Free energy of a mixed-spin Heisenberg cluster of five sites

Quantum spins a, c of size 1 and b, d, e of size 2 have H = ΣJ S·S′ = a·b + a·c + a·e + b·c + c·d. With ħ and Boltzmann's constant 1, bound F = −T ln Z at T = 2.

Bounds are rounded outwards (lower ones down, upper ones up), and the gaps between them come from the printed numbers.

There are 3² × 5³ = 1125 states. With X = S(S + 1) = 2 and 6, the means mₙ of Hⁿ over them are m₁ = 0, m₂ = ΣJ²XX′/3 = (4×2×6 + 2²)/3 = 52/3 and, with one triangle, abc, m₃ = (2/3)ΣΠ(JX) − ΣJ³XX′/6 = (2/3)(24) − 52/6 = 22/3. Exact integer traces give the next ones as 728, 1822/3, 122696/3, 41482.

Adding angular momenta, a·(b + e) ≥ −5 and c·(a + b + d) ≥ −6, so H ≥ −11. Parallel spins give the ceiling 9.

Z/1125 is the mean over the spectrum of φ(x) = exp(−(1/2)x), whose derivatives alternate in sign. A Gauss, Radau or Lobatto rule replaces the spectrum by a few weighted nodes with the same first K moments. It fixes none, one or both of those two ends as nodes, and the others are the roots of an orthogonal polynomial. By Hermite's remainder it overestimates Z if it has a node at −11, and otherwise underestimates it.
K = 2: Radau gives (52/415) φ(−11) + (363/415) φ(52/33) ≈ 30.66 + 0.40, so F ≥ −20.923.
   Radau gives (243/295) φ(−52/27) + (52/295) φ(9) ≈ 2.15771 + 0.00196, so F ≤ −15.590.
K = 3: Lobatto gives 0.06058 φ(−11) + 0.8186 φ(−18/35) + 0.1208 φ(9) ≈ 14.82 + 1.06 + 0.001, so F ≥ −19.582.
   Gauss, from the roots of 78x² − 33x − 1352, gives 0.5254 φ(−3.957) + 0.4746 φ(4.380) ≈ 3.800 + 0.053, so F ≤ −16.748.
K = 4: Radau, from the roots of 8449x² − 24585x − 113342, gives 0.02807 φ(−11) + 0.626193 φ(−2.48611) + 0.3457 φ(5.396) ≈ 6.869 + 2.171 + 0.023, so F ≥ −18.460.
   Radau, from the roots of 4669x² + 15215x − 47822, gives 0.34257 φ(−5.2206) + 0.5866 φ(1.962) + 0.07085 φ(9) ≈ 4.660 + 0.220 + 0.001, so F ≤ −17.221.
K = 5: Lobatto, from the roots of 174881x² + 153755x − 2005222, gives 0.015136 φ(−11) + 0.45427 φ(−3.8542) + 0.47435 φ(2.975) + 0.056240 φ(9) ≈ 3.704 + 3.121 + 0.107 + 0.001, so F ≥ −17.924.
   Gauss, from the roots of x³ − 0.4058x² − 41.83x − 0.3003, gives 0.2135 φ(−6.264) + 0.5856 φ(−0.007180) + 0.2009 φ(6.677) ≈ 4.893 + 0.588 + 0.007, so F ≤ −17.456.
K = 6: Radau, from the roots of x³ − 3.234x² − 33.60x + 37.64, gives 0.0084272 φ(−11) + 0.31262 φ(−4.997) + 0.52523 φ(1.049) + 0.15372 φ(7.182) ≈ 2.062 + 3.803 + 0.311 + 0.004, so F ≥ −17.694.
   Radau, from the roots of x³ + 4.0978x² − 27.153x − 46.427, gives 0.1380 φ(−7.023) + 0.51235 φ(−1.4955) + 0.3082 φ(4.421) + 0.04147 φ(9) ≈ 4.623 + 1.082 + 0.034 + 0.0005, so F ≤ −17.545.

Twenty traces took 0.3 s. Gaps are relative to −T ln 1125 − F, which is 3.54 at the last row's midpoint, and K = 11 is skipped.
K | F ≥ | F ≤ | gap
6 | −17.694 | −17.545 | 4.2%
7 | −17.621 | −17.578 | 1.2%
8 | −17.598 | −17.587 | 0.31%
9 | −17.5922 | −17.5898 | 0.068%
10 | −17.59098 | −17.59047 | 0.014%
12 | −17.590602 | −17.590587 | 0.00042%
13 | −17.5905927 | −17.5905905 | 6.2×10⁻⁵%
For the lower bound at K = 6, the bond-by-bond floor −14 gives −17.829, and the floor −9.19 from a certified diagonalization gives −17.634.

The susceptibility has χT = tr M²e^(−H/T)/Z, with M = ΣSᶻ. The same rules bound that trace, on the spectrum weighted by M², and it is divided by the opposite bound on Z. The mean of M² over all states is ΣX/3 = 22/3, that of M²H is (2/9)ΣJXX′ = 104/9, and higher powers of H give 1444/9, 5684/9, 23908/3, 366676/9. With K = 12:
T | F ≥ | F ≤ | χT ≥ | χT ≤
8 | −57.257 | −57.256 | 6.146 | 6.147
4 | −30.107 | −30.106 | 5.407 | 5.408
2 | −17.591 | −17.590 | 4.746 | 4.747
1 | −12.460 | −12.454 | 4.65 | 4.72
1/2 | −10.75 | −10.52 | 3.37 | 8.93